Partition function of an Ising spin glass on a sawtooth ring of 7 triangles

Spins σ = ±1 on sites a to n have H = −ΣJσσ′ over 21 bonds.
J = 1: ac, cd, ce, hi, lm
J = −1: an
J = 2: de, gi, ij, ik, jk
J = −2: ab, am, bc, ef, eg, fg, gh, kl, km, mn
Bound ln Z at kT = 3.

Bounds are rounded outwards (lower ones down, upper ones up), and the gaps between them come from the printed numbers.

As a trial state, keep only the tree ab, am, bc, cd, de, fg, gh, gi, ij, jk, kl, km, mn. Correlations multiply along it, with t₁ = tanh(1/3) = 0.3215 and t₂ = tanh(2/3) = 0.5828, so the other bonds' J⟨σσ⟩ are: ac via b, t₂²; an via m, −t₂²; ce via d, t₁t₂; ef via dcbamkjig, 2t₁t₂⁹; eg via dcbamkji, −2t₁t₂⁸; hi via g, −t₂²; ik via j, 2t₂²; lm via k, t₂². Gibbs–Bogoliubov adds (t₁t₂ + 2t₂² − 2t₁t₂⁸ + 2t₁t₂⁹)/T to 14 ln 2 + 12 ln cosh(2/3) + ln cosh(1/3), so ln Z ≥ 12.536. Retuning the tree's correlations gives 12.776, with ij moving most, to 0.84.

If a random tree contains each bond with probability ρ, then H is the mean of tree models with couplings J/ρ, and convexity bounds ln Z from above. With the two trees
ab, bc, cd, ce, ef, eg, gh, gi, ij, ik, km, lm, mn
ab, ac, am, an, de, ef, fg, gh, hi, ik, jk, kl, km
equally likely, ln Z ≤ 14 ln 2 + 8 ln cosh(2/3) + 5 ln cosh(4/3) ≤ 14.901. Weighting all spanning trees by Π|J| makes ρ = |J| times the effective resistance: it runs from 287/694 on ac to 268/347 on de. The unrounded values give 14.663.

Any n sites can hold Σρ ≤ n − 1, and within that limit the best ρ evens out |J|/ρ. Taking the densest part each time, and then contracting it, gives ef, eg, fg, with Σ|J| = 6 for two tree bonds; then ij, ik, jk, with Σ|J| = 6 for two tree bonds; then the rest, with Σ|J| = 24 for nine tree bonds. So ln Z ≤ 14 ln 2 + 4 ln cosh(1) + 9 ln cosh(8/9) ≤ 14.607, whatever the signs.

Splitting Z by the relative signs of some spins merges them into one, which feels the sum of their fields. Each line bounds one branch's ln Z with its own best ρ, after any constant ΣJσσ′/T among the merged spins.
e = f: field c + 2d − 4g; −2/3 + 13 ln 2 + ln cosh(4/3) + 2 ln cosh(1) + 9 ln cosh(8/9) ≤ 13.087
e = −f: field c + 2d; 2/3 + 13 ln 2 + 2 ln cosh(1) + 8 ln cosh(5/6) + 2 ln cosh(2/3) ≤ 13.466
e = f = d: field 2c − 4g; 12 ln 2 + ln cosh(4/3) + 2 ln cosh(1) + 8 ln cosh(11/12) ≤ 12.868
e = f = −d: field −4g; −4/3 + 12 ln 2 + ln cosh(4/3) + 2 ln cosh(1) + 8 ln cosh(5/6) ≤ 11.065
e = −f = d: field 2c; 4/3 + 12 ln 2 + 2 ln cosh(1) + 8 ln cosh(5/6) + ln cosh(2/3) ≤ 13.232
e = −f = −d: field 0; 12 ln 2 + 2 ln cosh(1) + 8 ln cosh(5/6) ≤ 11.691
e = f = d = b: field −2a − 4g; 11 ln 2 + ln cosh(4/3) + 2 ln cosh(1) + 6 ln cosh(17/18) + ln cosh(1/3) ≤ 11.607
e = f = d = −b: field 2a + 4c − 4g; 11 ln 2 + 2 ln cosh(4/3) + 8 ln cosh(1) ≤ 12.510
e = f = −d = b: field −2a − 2c − 4g; −4/3 + 11 ln 2 + ln cosh(4/3) + 2 ln cosh(1) + 7 ln cosh(20/21) ≤ 10.653
e = f = −d = −b: field 2a + 2c − 4g; −4/3 + 11 ln 2 + ln cosh(4/3) + 2 ln cosh(1) + 7 ln cosh(20/21) ≤ 10.653
e = −f = d = b: field −2a; 4/3 + 11 ln 2 + 2 ln cosh(1) + 6 ln cosh(5/6) + ln cosh(2/3) + ln cosh(1/3) ≤ 11.967
e = −f = d = −b: field 2a + 4c; 4/3 + 11 ln 2 + ln cosh(4/3) + 3 ln cosh(1) + 6 ln cosh(5/6) ≤ 12.846
e = −f = −d = b: field −2a − 2c; 11 ln 2 + 2 ln cosh(1) + 8 ln cosh(5/6) ≤ 10.998
e = −f = −d = −b: field 2a + 2c; 11 ln 2 + 2 ln cosh(1) + 8 ln cosh(5/6) ≤ 10.998
The table sums Z over these branches and those of further splits, giving each its own retuned tree for the lower bound. The spins are picked greedily for the upper bound, in an untimed search. Gaps are relative to ln Z − 14 ln 2, which by enumeration is 3.425.
spins merged | ln Z ≥ | ln Z ≤ | gap | time
ef | 12.932 | 13.988 | 31% | 0.1 s
efd | 12.963 | 13.937 | 28% | 0.2 s
efdb | 12.971 | 13.931 | 28% | 0.4 s
efdbc | 12.981 | 13.905 | 27% | 0.7 s
efdbca | 12.986 | 13.912 | 27% | 1 s
efdbcan | 13.034 | 13.591 | 16% | 2 s
efdbcanm | 13.037 | 13.648 | 18% | 4 s

Of seven rings of 3 bonds, amn, efg and ghi are frustrated. Enumeration gives the levels −28 (×2), −26 (×12), −24 (×16), −22 (×32), … and ln Z = 13.129. Bethe's choice ρ = 1 gives 13.144. At other temperatures, without branching, ln Z is bounded as follows.
T | tree ≥ | exact | reweighted ≤
12 | 9.88 | 9.93 | 10.05
6 | 10.44 | 10.61 | 11.05
3/2 | 20.33 | 20.71 | 25.02
3/4 | 38.26 | 38.41 | 48.71